Bounds on ground-state correlations in the extended Hubbard model on the rectangular lattice at n = 3/8

Spin-½ electrons move on an infinite two-dimensional lattice. The bond vectors, in the lattice basis, are of two types:
  α (chains): (1,0), with t = 1, V = −0.5
  β (between chains): (0,1), with t = 0.7, V = −0.35
Each site has four bonds.

  H = Σ_bonds [−t T_ij + V n_i n_j] + Σ_sites U d_i,

with T_ij = Σ_σ (c†_iσ c_jσ + h.c.), n_i = n_i↑ + n_i↓ and d_i = n_i↑ n_i↓. Here U = 10. There are n = 3/8 electrons per site, and e is the ground-state energy per site. What can be proved about ⟨d(00)⟩ and ⟨S(00)·S(01)⟩, with S_i the spin at i, and about other local means, in any ground state averaged over the translations and point symmetries of H? Sites are named by position, so 10 is the site at (1,0).

Bounds and proved ranges are rounded outwards (lower ends down, upper ends up), and a tiny safety margin can shift even round values. Percentages and ratios come from the printed numbers.

Averaging also over spin rotations changes none of the means bounded here. The state's expectation values (moments) have the given density, and obey four more kinds of constraint. Minimizing and maximizing a mean over all symmetric moments that do so is a semidefinite program, whose dual certifies the range.

Positivity: ⟨O†O⟩ ≥ 0 for every O on one bond, and for all linear combinations of the following. Operators are taken from windows: those of radius 0 to 3, counted in bonds, around the site 00 hold 1, 5, 13 and 25 sites. The largest supplies c_i; b_i. That of radius 1 supplies S_i; {n_i, n_i²}; c_i c_i; c†_i c_j; c_i c_j; ñ_i c_j; S_i c_j; c†_i c_j c_j; S_i S_j; S_i c_l; S_i b_j. Here a pair i, j is a bond; l is two bonds from i; ñ_i = n_i − 1; b_iσ = (2n_i,−σ − 1)c_iσ. Adjoints and all spin components are included. Positivity is also imposed for all O on the sites 00 01 10 11. These involve 815 moments and give e ≥ −0.971.

Energy: a ground state lies below every trial state. Uncorrelated sites, filled at random so as to minimize just the on-site terms, have energy −153/1280. A Hartree–Fock state in a doubled cell (local spins up to 0.16, hardly any net spin) gives e ≤ −0.764. Separate strips holding 7/8 of the bonds, in matrix-product states of bond dimension 120, give e ≤ −0.837. So the moments' energy is held below −0.837.

Stationarity: ⟨[H, O]⟩ = 0 for every number-conserving O. A search among O of low degree gave two independent equations with no new moments.

Stability: the state is a ground state of H − μN for some chemical potential μ, so ⟨O†[H − μN, O]⟩ ≥ 0. This is imposed for linear combinations of one-site operators from the window of radius 1. Since μ is unknown, they have to conserve N. For Hermitian O it is the sum rule ⟨[O, [H, O]]⟩ ≥ 0, and with X_ij = Σ_σ (c†_iσ c_jσ + h.c.) n_i,−σ:
  O = d(00) gives 1.4⟨X(00,01)⟩ + 2⟨X(00,10)⟩ ≥ 0;
  O = n(00) gives 1.4⟨T(00,01)⟩ + 2⟨T(00,10)⟩ ≥ 0.

The table has the proved ranges as constraints are added, and then as some are weakened again.
constraints | ⟨d(00)⟩ | ⟨S(00)·S(01)⟩ | seconds
single bonds and energy | 0.0000 to 0.0567 | −0.282 to 0.094 | 0.1
positivity and energy | 0.0000 to 0.0258 | −0.129 to 0.051 | 8
+ stationarity | 0.0000 to 0.0200 | −0.128 to 0.051 | 8
+ stability | 0.0000 to 0.0200 | −0.128 to 0.051 | 8
all four, with the mean-field ceiling −0.764 | 0.0000 to 0.0272 | −0.143 to 0.062 | 8
no energy ceiling | 0.0000 to 0.1876 | −0.183 to 0.094 | 7
no energy ceiling and no stability | 0.0000 to 0.1876 | −0.183 to 0.094 | 7
For ⟨d(00)⟩, stationarity narrows the range by 22%. With no ceiling it is 9.4 times as wide. For ⟨S(00)·S(01)⟩, stationarity narrows the range hardly at all. With no ceiling it is 1.5 times as wide.

With all constraints, and P_ij = c†_i↑ c†_i↓ c_j↓ c_j↑ + h.c., the proved ranges are these, beside uncertified values.
mean | bonds apart | proved range | best trial state | mean field
⟨d(00)⟩ | 0 | 0.0000 to 0.0200 | 0.0041 | 0.0099
⟨T(00,10)⟩ | 1 | 0.312 to 0.666 | 0.495 | 0.584
⟨T(00,01)⟩ | 1 | 0.153 to 0.642 | 0.411 | 0.285
⟨T(01,10)⟩ | 2 | 0.074 to 0.458 | 0.276 | 0.216
⟨T(00,02)⟩ | 2 | −0.378 to 0.542 | 0.096 | 0.051
⟨S(00)·S(01)⟩ | 1 | −0.128 to 0.051 | −0.036 | −0.033
⟨S(00)·S(10)⟩ | 1 | −0.121 to 0.045 | −0.025 | 0.001
⟨S(01)·S(10)⟩ | 2 | −0.131 to 0.049 | −0.021 | −0.030
⟨S(00)·S(20)⟩ | 2 | −0.201 to 0.078 | −0.002 | 0.022
⟨S(00)·S(02)⟩ | 2 | −0.220 to 0.085 | −0.003 | 0.025
⟨n(00) n(10)⟩ | 1 | 0.007 to 0.236 | 0.109 | 0.067
⟨n(00) n(01)⟩ | 1 | 0.012 to 0.256 | 0.115 | 0.130
⟨n(00) n(20)⟩ | 2 | 0.000 to 0.344 | 0.136 | 0.130
⟨n(01) n(10)⟩ | 2 | 0.014 to 0.275 | 0.130 | 0.135
⟨n(00) n(02)⟩ | 2 | 0.000 to 0.374 | 0.137 | 0.140
⟨P(00,10)⟩ | 1 | −0.021 to 0.031 | 0.004 | 0.012

The sign of the spin correlation is left open for ⟨S(00)·S(01)⟩, ⟨S(00)·S(10)⟩, ⟨S(01)·S(10)⟩, ⟨S(00)·S(20)⟩ and ⟨S(00)·S(02)⟩. The ranges exclude none of the mean-field values. The energy itself is known to 19% of the 0.717 gained over the uncorrelated sites: −0.971 ≤ e ≤ −0.837.